First stop band for sound in a laminate of six layers

Longitudinal waves cross an infinite laminate of period 1, obeying −(p u′)′ = λ w u with λ = (2πν)². Its layers have thicknesses d = 0.1, 0.55, 0.15, 0.05, 0.05 and 0.1, moduli p = 1, 10, 20, 20, 50 and 20, and densities w = 1.5, 12, 8, 1, 1 and 1.5. Bound the frequencies ν₁ and ν₂ at the edges of the first gap.

Bounds are rounded outwards (lower ones down, upper ones up). Percentages come from the printed numbers, and those after “at least” are rounded down.

The edges are the two lowest antiperiodic eigenvalues λⱼ = 1/xⱼ, and by Hadamard's theorem the period's transfer matrix has (2 + tr T)/4 = Π(1 − λxⱼ). A layer with r = d/p, m = wd and φ² = λrm multiplies (u, pu′) by [[cos φ, r sin φ/φ], [−λm sin φ/φ, cos φ]]. The running product T is a power series with exact rational coefficients, shown here cut short and rounded:

through layer | r | m | T₁₁ | T₁₂ | T₂₁ | T₂₂
1 | 0.1 | 0.15 | 1 − 0.0075λ + 9.3750×10⁻⁶λ² | 0.1 − 0.00025λ | −0.15λ + 0.000375λ² | 1 − 0.0075λ + 9.3750×10⁻⁶λ²
2 | 0.055 | 6.6 | 1 − 0.19725λ + 0.0073808λ² | 0.155 − 0.02214λ | −6.75λ + 0.4764λ² | 1 − 0.849λ + 0.048441λ²
3 | 0.0075 | 1.2 | 1 − 0.252375λ + 0.011921λ² | 0.1625 − 0.029216λ | −7.95λ + 0.745275λ² | 1 − 1.0395λ + 0.079112λ²
4 | 0.0025 | 0.05 | 1 − 0.27231λ + 0.013800λ² | 0.165 − 0.031825λ | −8λ + 0.75839λ² | 1 − 1.0477λ + 0.080638λ²
5 | 0.001 | 0.05 | 1 − 0.28034λ + 0.014565λ² | 0.166 − 0.032877λ | −8.05λ + 0.77221λ² | 1 − 1.0560λ + 0.082255λ²
6 | 0.005 | 0.15 | 1 − 0.32096λ + 0.018537λ² | 0.171 − 0.038220λ | −8.2λ + 0.81730λ² | 1 − 1.0812λ + 0.087586λ²

The full, unrounded product has
(2 + tr T)/4 ≈ 1 − 0.35055 λ + 0.0265306 λ² − 0.000710192 λ³ + 9.72541×10⁻⁶ λ⁴ − 8.13453×10⁻⁸ λ⁵ + …

The xⱼ are the Green's operator's eigenvalues, all positive, and Newton's identities give its traces sₙ = Σ xⱼⁿ:
s₁ = Σr Σm/4 = 0.171×8.2/4 = 0.35055
s₂ ≈ 0.35055 s₁ − 0.0265306 × 2 ≈ 0.0698241
s₃ ≈ 0.35055 s₂ − 0.0265306 s₁ + 0.000710192 × 3 ≈ 0.0173071
s₄ ≈ 0.35055 s₃ − 0.0265306 s₂ + 0.000710192 s₁ − 9.72541×10⁻⁶ × 4 ≈ 0.00442458
s₅ ≈ 0.35055 s₄ − 0.0265306 s₃ + 0.000710192 s₂ − 9.72541×10⁻⁶ s₁ + 8.13453×10⁻⁸ × 5 ≈ 0.00113845

Since x₁ ≤ s₁, ν₁ ≥ 0.268 (Lyapunov, Krein). The ratio sₙ/sₙ₋₁ bounds x₁ from below, being a weighted mean of the xⱼ. Likewise the roots of (s₃ − xs₂)(s₅ − xs₄) = (s₄ − xs₃)² are Ritz values, and bound x₁ and x₂ from below. From these s₂ to s₅, x² − 0.30985x + 0.013433 ≈ 0, so x₁ ≥ 0.25772 and x₂ ≥ 0.0521. Each leaves less of s₅ for the other: x₁⁵ + x₂⁵ ≤ s₅, with x₂ ≤ x₁, gives x₁ ≤ 0.25778 and x₂ ≤ 0.0685. The exact traces confirm all four. Without rounding, in terms of ν = 1/(2π√x), and ending at other traces, against a true gap of about 0.35698 (uncertified, from the roots of 2 + tr T):

last trace | ν₁ | ν₂ | share of the gap proved
1 | ≥ 0.268 | ≥ 0.380 | none
2 | [0.309, 0.357] | ≥ 0.381 | 6.72%
3 | [0.3129, 0.3197] | ≥ 0.445 | 35.1%
4 | [0.31339, 0.31410] | [0.518, 0.908] | 57.1%
5 | [0.313475, 0.313503] | [0.613, 0.697] | 83.9%
6 | [0.3134801, 0.3134813] | [0.655, 0.676] | 95.7%
7 | [0.3134803, 0.3134804] | [0.6672, 0.6714] | 99.1%
8 | [0.3134803, 0.3134804] | [0.66978, 0.67065] | 99.8%
9 | [0.3134803, 0.3134804] | [0.67031, 0.67051] | 99.96%

Nine traces take 44 ms and forbid 0.3134804 < ν < 0.67031, a band 73% as wide as its central frequency. By their upper bounds, the two edges supply at least 73% and 16% of s₁, and 98% and 1.0% of s₃. The travel time is Σ√(rm) ≈ 0.122 + 0.602 + 0.0949 + 0.0112 + 0.00707 + 0.0274, so Bragg's condition gives ν ≈ 0.578, inside the gap.